Enclosing the natural occupation numbers of 2-fluorofuran

2-Fluorofuran, C₄H₃FO, is the planar ring O–C(F)–CH–CH–CH, numbered 1 to 5 in that order, with F6 on C2. The ring atoms lie on a circle in the yz plane, with z pointing from its centre to O1 and numbers increasing from +z towards +y, and outside bonds are radial. It has O1–C2 = 1.32, C2–C3 = 1.37, C3–C4 = 1.44, C4–C5 = 1.37, C5–O1 = 1.36, C2–F6 = 1.31 and C–H = 1.09 Å. Ĥ is the Coulomb Hamiltonian of 8 π electrons (36 more are frozen) in 6 orbitals: π₁² π₂² π₃² π₄² of Hartree–Fock (RHF) in cc-pVDZ, and the 2 virtual π combinations closest to the STO-3G space. Its rounded integrals define a finite-basis problem, not the continuum one. Energies are in mEh, with totals counted from E(RHF) = −327.485 Eh. The Fock levels are π₁ −738 (69% on F6), π₂ −643 (55% on O1), π₃ −404 (37% on C4), π₄ −320 (36% on C5), π₅ 245 (33% on C2) and π₆ 340. Percentages are uncertified weights of orbitals on atoms and, below, of vectors in excitations i → a of the RHF determinant (only the largest are listed).

ψ is the lowest of 105 ¹A′ states (in Cs), and n₁ ≥ … ≥ n₆ are the eigenvalues of its spin-summed one-electron density matrix. Given sharp floors L under its energy and β under the next level, bound them from the energies E and occupations of trial states φ: the normalized Møller–Plesset wavefunctions through a given order. Bounds are rounded outwards. Widths are taken from the printed bounds; other table entries, intermediate steps and diagnostics use unrounded values.

As an exception, sums of occupations come from their rounded bounds. The margin (±) from Weyl's inequality is rounded up.

The second ¹A′ level (39% π₃ → π₅), rounded down, is β = 271. A verified Cholesky factorization of Ĥ − β plus a rank-one term proves that only ψ lies below it (this step needs the whole matrix, and is not timed below). A converged Temple bound gives L ≈ −49.217. By Eckart, the angle between φ and ψ has sin²θ ≤ (E − L)/(β − L). Half of any orbital's occupation is a probability, sin²α, and no measurement separates two states by more than their angle, so α moves by at most θ. By min–max this holds for each n_k.

Order 2 lies 2.0705 above L, so θ ≤ arcsin √(2.0705/320.217) ≈ 0.08050. Its n₅ = 0.0475 has α = 0.1547, so ψ's lies between 2 sin²(0.1547 − θ) and 2 sin²(0.1547 + θ), in [0.011, 0.109]. Its n₄ = 1.9531 has α = 1.4171, so ψ's lies between 2 sin²(1.4171 − θ) and 2 sin²(1.4171 + θ), in [1.892, 1.990]. Weyl's inequality with the trace distance gives only n₅ = 0.0475 ± 0.161, which does not even prove it positive. The last column divides by the uncertified true n₅ = 0.0725.
φ | dimension | ms to find φ | E − L | θ ≤ | true θ (uncertified) | n₄ of φ | of ψ | n₅ of φ | of ψ | width/n₅
RHF | 1 | <0.1 | 49.2 | 0.403 | 0.25 | 2 | [1.692, 2] | 0 | [0, 0.308] | 4.2
order 1 | 45 | 0.1 | 9.11 | 0.170 | 0.11 | 1.9764 | [1.849, 2] | 0.0250 | [0, 0.155] | 2.1
order 2 | 105 | 0.2 | 2.07 | 0.0805 | 0.056 | 1.9531 | [1.892, 1.990] | 0.0475 | [0.011, 0.109] | 1.4
order 3 | 105 | 0.2 | 0.494 | 0.0394 | 0.027 | 1.9399 | [1.910, 1.964] | 0.0603 | [0.036, 0.091] | 0.76
order 4 | 105 | 0.2 | 0.118 | 0.0192 | 0.013 | 1.9332 | [1.918, 1.947] | 0.0668 | [0.053, 0.082] | 0.40
order 6 | 105 | 0.3 | 0.00603 | 0.00434 | 0.0029 | 1.9286 | [1.9253, 1.9319] | 0.0714 | [0.0682, 0.0747] | 0.090
order 8 | 105 | 0.4 | 0.000247 | 0.000880 | 0.00060 | 1.9277 | [1.9270, 1.9285] | 0.0723 | [0.0716, 0.0730] | 0.019

With order 8's θ ≤ 0.000880:
occupation | φ's natural orbital | in φ | α | in ψ
n₁ | 78% π₁ | 1.99969 | 1.55833 | [1.999644, 1.999732]
n₂ | 73% π₂ | 1.99373 | 1.51479 | [1.99353, 1.99393]
n₃ | 88% π₃ | 1.95523 | 1.42062 | [1.9547, 1.9558]
n₄ | 97% π₄ | 1.92775 | 1.37956 | [1.9270, 1.9285]
n₅ | 99% π₅ | 0.07232 | 0.19133 | [0.0716, 0.0730]
n₆ | 99% π₆ | 0.05128 | 0.16081 | [0.0507, 0.0519]

The weak occupations, from n₅ on, add up to [0.1223, 0.1249], while 8 less the others gives [0.1220, 0.1252]. Between 0.02 and 1.98, a common rule for choosing active orbitals, lie n₃ to n₆, and provably no others. Lowering L by 0.1 would widen n₅ to [0.059, 0.087], by 1 to [0.036, 0.120] and by 10 to [0.0005, 0.2565].